A moment bootstrap for the Hubbard model with exchange on a chain with four-rings, hexagons and four sites per cell at n = 1

Spin-½ electrons move on an infinite one-dimensional lattice with sites A, B, C and D in each cell. Each cell's bonds, with the far end's cell offset in brackets, are of two types:
  α: A–C, A–D, B–C, B–D
  β: C–D(1), D–C(1)
Coordination numbers are 2 for A and B, and 4 for C and D.

  H = Σ_bonds [−t T_ij + J S_i·S_j] + Σ_sites (U/2) q_i²,

with T_ij = Σ_σ (c†_iσ c_jσ + h.c.), q_i = n_i − 1 and S_i the spin at i. Here t = 1, J = −1 and U = 6. There is n = 1 electron per site, and e is the ground-state energy per site. Which families of operators raise the lower bound on e most?

Bounds on e are rounded outwards (lower ones down, upper ones up), and a tiny safety margin can shift even round values. Gaps and percentages come from the rounded bounds.

For any operators O_a, the matrix ⟨O_a† O_b⟩ is positive semidefinite. The expectation values (moments) of a ground state averaged over the symmetries of H, particle–hole included, obey this. So the least energy of all symmetric moments that do, and that have the given density, is a lower bound, which a sum of squares certifies. Sites are named by position, so B1 is site B of cell 1. The equations of motion
  [c↑(A0), H] = 6(n↓(A0) − ½) c↑(A0) − [c↑(C0) + c↑(D0)] − 0.5([S(C0) + S(D0)]·σ c(A0))↑,
  [c↑(C1), H] = −[c↑(D0) + c↑(A1) + c↑(B1) + c↑(D2)] + 6(n↓(C1) − ½) c↑(C1) − 0.5([S(D0) + S(A1) + S(B1) + S(D2)]·σ c(C1))↑
suggest which O to try, with σ the Pauli matrices.

Positive density matrices on single bonds, kept throughout, give e ≥ −1.08058. At that optimum the amplitudes g = ⟨c†_i↑ c_j↑⟩ around site C have Σg² = 4 × 0.4773² ≈ 0.911, above Pauli's limit ⟨n↑⟩(1 − ⟨n↑⟩) = 0.500 × 0.500 ≈ 0.250. Operators are taken from windows: those of radius 0 to 5, counted in bonds, around the site A0 hold 1, 3, 8, 16, 24 and 32 sites. Taking as O every c_i and c†_i in the largest window gives −0.72055. That optimum has Σg² = 2 × 0.233² + 2 × 0.225² ≈ 0.210. The site is empty, spin up, spin down or doubly occupied with probabilities 0.077, 0.423, 0.423 and 0.077, for which Cauchy–Schwarz allows 0.423(√0.077 + √0.077)² ≈ 0.130, so no state has these moments. Adding b_iσ = (2n_i,−σ − 1)c_iσ gives −0.61620. With windows of radius 0, 1, 2, 3 and 5 this bound is −1.08058, −0.87797, −0.61823, −0.61633 and −0.61620.

Upper bounds come from trial states. Uncorrelated sites, filled at random so as to minimize just the on-site terms, have energy 0. A Hartree–Fock state (local spins up to 0.50, a net spin of 0.50 per site) gives e ≤ −0.37499. A matrix-product state of bond dimension 1 gives e ≤ −0.37499, with Sᶻ = 2 per cell. A gap is the distance from a lower bound to −0.37499, relative to the energy 0.37499 gained over the uncorrelated sites.

Each round now tries every remaining family and keeps the best. One-site operators fill the window of radius 3, and the others that of radius 2, which has 8 bonds. Here a pair i, j is a bond; a triple i, j, k is any three connected sites; l is two bonds from i. Adjoints and all spin components are included. The 4-site ρ is the density matrix of the sites A0 B0 C0 D1. A ground state also has ⟨[H, O]⟩ = 0, which is tried for number-conserving O of low degree whose equation needs no new moments. Each entry is the rise of the rounded lower bound, in percent of the distance 0.24121 from −0.61620 to the upper bound, and 0 stands for anything under 0.05.
family | new moments at first | round 1 | round 2 | round 3 | round 4 | round 5 | round 6
{n_i, n_i², S_i, c†_i c_j} | 90 | 74.4 | 0 | 3.7 | kept | kept | kept
{c_i c_i, c_i c_j} | 32 | 74.4 | kept | kept | kept | kept | kept
q_i c_j | 71 | 34.3 | 0.5 | 1.1 | 0.7 | 0.5 | 1.7
S_i c_j | 76 | 63.4 | 3.6 | 3.6 | 2.5 | kept | kept
c†_i c_j c_j | 70 | 36.3 | 0.5 | 0.6 | 0.8 | 0.7 | 1.0
S_i S_j | 19 | 0 | 0 | 0 | 0 | 0 | 0
S_i b_j | 76 | 46.7 | 0.3 | 0.8 | 0.6 | 1.3 | 1.9
c†_i c_j c_k | 415 | 2.5 | 2.1 | 2.4 | 1.3 | 2.2 | kept
q_i q_j c_k | 307 | 0 | 0 | 0 | 0 | 0 | 0.9
c†_i c_l | 69 | 0 | 0 | 0 | 0.8 | 0.3 | 0
S_i c_l | 127 | 4.2 | 1.4 | 2.0 | 0.5 | 0.5 | 0.4
4-site ρ | 256 | 52.0 | 10.4 | kept | kept | kept | kept
⟨[H, O]⟩ = 0 | 0 | no equations | no equations | no equations | no equations | 0.4 | 0.5
Once 4-site ρ is in, the gain from {n_i, n_i², S_i, c†_i c_j} grows from 0% to 3.7%. Once c†_i c_j c_k is in, the gain from q_i c_j grows from 0.5% to 1.7%. Most of what {n_i, n_i², S_i, c†_i c_j} offered in round 1 is also supplied by {c_i c_i, c_i c_j}. Most of what S_i c_j offered in round 1 is also supplied by {c_i c_i, c_i c_j}.

In the ladder each row adds to those above it. The last columns are some uncertified means at one optimum. Sums and limits use their unrounded values.
added | moments | largest matrix | seconds for this solve alone | lower bound | gap | q_i² on A and B | q_i² on C and D | T_ij on α | S_i·S_j on α | T_ij on β | Σg² | its Cauchy–Schwarz limit
bonds only | 14 | 4 | <0.1 | −1.08058 | 188% | 0.351 | 0.351 | 1.909 | −0.487 | 1.909 | 0.911 | 0.228
c_i | 30 | 32 | <0.1 | −0.72055 | 92% | 0.154 | 0.154 | 0.933 | −0.143 | 0.899 | 0.210 | 0.130
b_i | 70 | 64 | <0.1 | −0.61620 | 64% | 0.139 | 0.141 | 0.738 | −0.029 | 0.600 | 0.113 | 0.121
{c_i c_i, c_i c_j} | 102 | 64 | <0.1 | −0.43682 | 16% | 0.150 | 0.247 | 0.740 | −0.083 | 0.892 | 0.168 | 0.186
4-site ρ | 352 | 64 | 0.3 | −0.41166 | 9.8% | 0.137 | 0.247 | 0.674 | −0.053 | 0.891 | 0.156 | 0.186
{n_i, n_i², S_i, c†_i c_j} | 421 | 64 | 0.4 | −0.40280 | 7.4% | 0.131 | 0.261 | 0.638 | −0.033 | 0.920 | 0.157 | 0.193
S_i c_j | 483 | 80 | 0.3 | −0.39687 | 5.8% | 0.119 | 0.230 | 0.568 | −0.001 | 0.791 | 0.118 | 0.177
c†_i c_j c_k | 879 | 164 | 1 | −0.39153 | 4.4% | 0.111 | 0.212 | 0.528 | 0.013 | 0.726 | 0.101 | 0.167
S_i b_j | 1023 | 180 | 2 | −0.38703 | 3.2% | 0.099 | 0.192 | 0.468 | 0.041 | 0.666 | 0.083 | 0.155
all the others at once | 2121 | 282 | 22 | −0.37847 | 0.93% | 0.062 | 0.135 | 0.288 | 0.127 | 0.461 | 0.037 | 0.116
A spin with four neighbours has Σ_j S_i·S_j ≥ −1.5. In the row 'bonds only', site C holds a spin with probability 0.650, which allows −0.975, yet the sum is −1.947. The later rows respect this to 0.01 at that site.

From the bound −0.38703 after round 6, leaving out c_i costs 0.01530; b_i costs 0.01350; S_i c_j costs 0.01206; 4-site ρ costs 0.00934; c†_i c_j c_k costs 0.00676; S_i b_j costs 0.00450; {c_i c_i, c_i c_j} costs 0.00315; {n_i, n_i², S_i, c†_i c_j} costs 0.00265.

The gap 0.00348 of the best bound splits among the terms of H by the difference of their uncertified means:
term | coefficient per site | mean in the bound | in the best trial state | part of the gap
q_i² on A and B | 1.5 | 0.06246 | 0.00000 | −0.0937
q_i² on C and D | 1.5 | 0.13456 | 0.00000 | −0.2018
T_ij on α bonds | −1 | 0.28833 | 0.00000 | 0.2883
S_i·S_j on α bonds | −1 | 0.12653 | 0.25000 | −0.1235
T_ij on β bonds | −0.5 | 0.46056 | 0.00000 | 0.2303
S_i·S_j on β bonds | −0.5 | 0.05772 | 0.25000 | −0.0961

Result: −0.37847 ≤ e ≤ −0.37499, a gap of 0.93%.